Temple–Kato bounds from the top down for a quartic potential in three dimensions

A particle in three dimensions has H = −∇² + V with V = 2r⁴ (ħ²/2m = 1). E₀ < E₁ < … are its levels with angular momentum ℓ = 3. Starting from a crude lower bound on E₂, enclose E₁ and then E₀.

Bounds are rounded outwards (lower ones down, upper ones up). Gaps and percentages come from the rounded numbers as printed.

Writing ψ = r³Yf(r), with Y a spherical harmonic, makes f a radial function in 9 dimensions, with ∇²f = f″ + 8f′/r and weight r⁸.

The harmonic potential V₀ = 9r² has levels eₙ = 3(4n + 9). Since
  V − V₀ + 81/8 = 2r⁴ − 9r² + 81/8 = 2(r² − 9/4)² ≥ 0
min–max gives E₂ ≥ 51 − 81/8 = 327/8.

Write η for a state's mean energy and σ² for its variance. For χ = (r² − 3/2)φ with φ = e^(−3r²/2), (H − 32)χ = (2r⁶ − 12r⁴ + 41r²/2 − 21/2)φ. Averaging over the normalized φ², ⟨rⁿ⁺²⟩/⟨rⁿ⟩ = (n + 9)/6, so ⟨r²⟩ = 3/2, ⟨r⁴⟩ = 11/4, ⟨r⁶⟩ = 143/24, ⟨r⁸⟩ = 715/48, ⟨r¹⁰⟩ = 12155/288 and ⟨r¹²⟩ = 230945/1728. Then
  ‖χ‖² = ⟨r⁴ − 3r² + 9/4⟩ = 11/4 − 9/2 + 9/4 = 1/2
  (χ, (H − 32)χ) = ⟨2r⁸ − 15r⁶ + 77r⁴/2 − 165r²/4 + 63/4⟩ = 715/24 − 715/8 + 847/8 − 495/8 + 63/4 = 1/6
  ‖(H − 32)χ‖² = ⟨4r¹² − 48r¹⁰ + 226r⁸ − 534r⁶ + 2689r⁴/4 − 861r²/2 + 441/4⟩ = 230945/432 − 12155/6 + 80795/24 − 12727/4 + 29579/16 − 2583/4 + 441/4 = 719/108
so η₁ = 32 + (1/6)/(1/2) = 97/3 and σ₁² = (719/108)/(1/2) − (1/3)² = 713/54. As (H − E₁)(H − 327/8) ≥ 0, E₁ ≥ 97/3 − (713/54)/(327/8 − 97/3) = 56803/1845 > 30.78.

Now E₁ ≥ 61/2 serves in Temple's inequality for the lowest level. For f = φ = e^(−3r²/2), (H − 27)f = (2r⁴ − 9r²)φ. With the same moments,
  (f, (H − 27)f) = ⟨2r⁴ − 9r²⟩ = 11/2 − 27/2 = −8
  ‖(H − 27)f‖² = ⟨4r⁸ − 36r⁶ + 81r⁴⟩ = 715/12 − 429/2 + 891/4 = 407/6
so η = 27 − 8 = 19 and σ² = 407/6 − 8² = 23/6. Thus E₀ ≥ 19 − (23/6)/(61/2 − 19) = 56/3 > 18.66.

Since E₀ ≤ 19, also (H − 19)(H − E₁) ≥ 0, and χ gives Kato's E₁ ≤ 97/3 + (713/54)/(97/3 − 19) = 23993/720 < 33.33.

So 18.66 ≤ E₀ ≤ 19.00, a gap of 1.8% of the height above the bottom of the well. Numerically (uncertified) E₀ ≈ 18.802. On the same scale the lower bound misses it by 0.76%, and the upper by 1.1%. The interval 30.78 ≤ E₁ ≤ 33.33, around the numerical 32.092, is 19% of the numerical spacing.